The ground-state spin of Fe₈ as a pair of butterflies linked at the bodies

Sites 1, 6 are Fe²⁺ (s = 2); sites 2, 3, 4, 5, 7, 8 are Fe³⁺ (s = 5/2). H = Σ J Sᵢ·Sⱼ over 12 bonds (model values, cm⁻¹):
J = 20 on 1–5, 2–3, 2–4, 2–6, 5–7, 5–8
J = 6 on 1–2, 1–3, 1–4, 5–6, 6–7, 6–8
Without diagonalizing, which total spin from 0 to 19 has the least energy E(S)? M is the total Sᶻ.

Bounds, including those in the coupled state's steps, are rounded outwards (lower ones down, upper ones up) unless marked “about”. Differences and the percentage come from the printed bounds.

Lieb–Mattis fails on the loop 1–2–3–1, with its 3 antiferromagnetic bonds. A best collinear state turns 3, 4, 5, 6 down and frustrates 1–2, 5–6, for an energy −880 + 2×60 = −760 and |M| = 0.

S(A) sums the spins on the sites A, and a ⊗ b → c gives the sizes of two spins and of their sum. In a coupled state Sᵢ acts as gᵢS(A) (projection theorem), with g = 1 at first. Joining A to B adds the energy K times the product S(A)·S(B), where K = Σ J gᵢgⱼ over the bonds between them:
  Align S(1,7,8) to 7: g = 2/7 for s = 2 and 5/14 for s = 5/2.
  Align S(3,4,6) to 7: g = 2/7 for s = 2 and 5/14 for s = 5/2.
  S₂ with S(3,4,6), 5/2 ⊗ 7 → 9/2: product (24.75 − 8.75 − 56)/2 = −20, K = 2×20×(5/14) + 20×(2/7) = 20, energy −400; g scales by (8.75 − 20)/24.75 = −5/11 and 16/11.
  S(2,3,4,6) with S₅, 9/2 ⊗ 5/2 → 7: product (56 − 24.75 − 8.75)/2 = 11.25, K = 6×(32/77) = 192/77, energy 2160/77; g scales by (24.75 + 11.25)/56 = 9/14 and 5/14.
  S(1,7,8) with S(2…6), 7 ⊗ 7 → 0: product (0 − 56 − 56)/2 = −56, K = 6×(−45/154)×(2/7) + 2×6×(2/7)×(180/539) + 20×(2/7)×(5/14) + 2×20×(5/14)×(5/14) + 2×6×(144/539)×(5/14) > 8.93188, energy < −500.185.
So min E ≤ −400 + 2160/77 − 500.185 < −872.13, with S = 0. A matrix-product state certifies E(0) ≤ −874.62. Any sector with a lower bound above that is out.

Split H − 42M into solvable pieces, whose minima add up to a lower bound. M′ is a piece's own M:
  3 S₁·S₃ − 10.5M′ is least at 2 ⊗ 5/2 → 5/2: 3×(−3) − 10.5×(5/2) = −35.25; likewise S₁·S₄, S₆·S₇ and S₆·S₈
  8.5 S₁·S₅ is least at 2 ⊗ 5/2 → 1/2: 8.5×(−7) = −59.5; likewise S₂·S₆
  6 S₂·S(3,4) − 21M′ is least at 5/2 ⊗ 5 → 5/2: 6×(−15) − 21×(5/2) = −142.5; likewise S₅·S(7,8)
  0.5 S₂·S(3,6) − 1.5M′ is least at 5/2 ⊗ 9/2 → 2: 0.5×(−13.75) − 1.5×2 = −9.875; likewise S₂·S(4,6), S₅·S(1,7) and S₅·S(1,8)
  10.5 S₂·S(3,4,6) is least at 5/2 ⊗ 7 → 9/2: 10.5×(−20) = −210; likewise S₅·S(1,7,8)
  1.5 S(1,2,3)² − 9M′ is least at spin 2: 1.5×6 − 9×2 = −9; likewise S(1,2,4)², S(5,6,7)² and S(5,6,8)²
Bonds in several pieces get their full J: 2×3 = 6 on 1–2, 1–3; 10.5 + 8.5 + 2×0.5 = 20 on 1–5; 10.5 + 6 + 3 + 0.5 = 20 on 2–3 (and bonds equivalent by symmetry). The pieces' fields total 2×10.5 + 2×9 + 2×1.5 = 42 on 1, 6; 21 + 2×9 + 2×1.5 = 42 on 2, 5; 21 + 10.5 + 9 + 1.5 = 42 on 3, 4, 7, 8. Subtract the squares' s(s+1) terms, 141. The sum is −4×35.25 − 2×59.5 − 2×142.5 − 4×9.875 − 2×210 − 4×9 − 141 = −1181.5, so at M = S, E(S) ≥ −1181.5 + 42S. That reaches −874.62 at S ≈ 7.31, and excludes S ≥ 8.

A moment bound minimizes ⟨H⟩ requiring only ⟨O†O⟩ ≥ 0 for spin polynomials O of a given degree (at degree 3, scalars and vectors on connected sites), and that S² acts as S(S+1) in the moments used. Optimality adds two facts about a sector's lowest state: ⟨[H, Sᵢ·Sⱼ×Sₖ]⟩ = 0, and ⟨[O, [H, O]]⟩ ≥ 0 for O = Σ c Sᵢ·Sⱼ. Certified bounds on E(S) (costs are for S = 0), with a dash where one wasn't run:
S | multiplets | degree 1 (10 moments, <0.1 s) ≥ | degree 2 (109, <0.1 s) ≥ | + optimality (109, 0.1 s) ≥ | + degree 3 (459, 1 s) ≥ | trial ≤
0 | 2085 | −1076.78 | −874.89 | −874.79 | −874.63 | −874.62
1 | 6005 | −1073.83 | −872.06 | −871.99 | −871.72 | −871.69
2 | 9225 | −1067.93 | −866.34 | – | – | –
3 | 11,425 | −1059.06 | −857.71 | – | – | –
4 | 12,460 | −1047.23 | −846.11 | – | – | –
5 | 12,370 | −1032.41 | −831.49 | – | – | –
6 | 11,355 | −1014.60 | −813.79 | – | – | –
7 | 9715 | −993.78 | −792.98 | – | – | –
The spins not listed are already excluded.

Degree 1 removes none; degree 2 removes S = 1 to 7. E(0) is enclosed to 0.01 cm⁻¹ (0.0011% of 874.62). So the ground state has S = 0, as the collinear state suggests. The lowest level of another spin lies between −871.72 + 874.62 = 2.9 and −871.69 + 874.63 = 2.94 cm⁻¹ higher. In H − hM, no higher spin crosses before h = 2.9 cm⁻¹, about 3.1 T at g = 2 (0.9337 cm⁻¹ per tesla).

Uncertified, symmetrized ⟨Sᵢ·Sⱼ⟩ at S = 0 in the last relaxation (trial state in brackets), for one bond of each symmetry class: 4.62 (4.62) on 1–2, −5.50 (−5.50) on 1–3, −5.66 (−5.66) on 1–5, −7.15 (−7.15) on 2–3.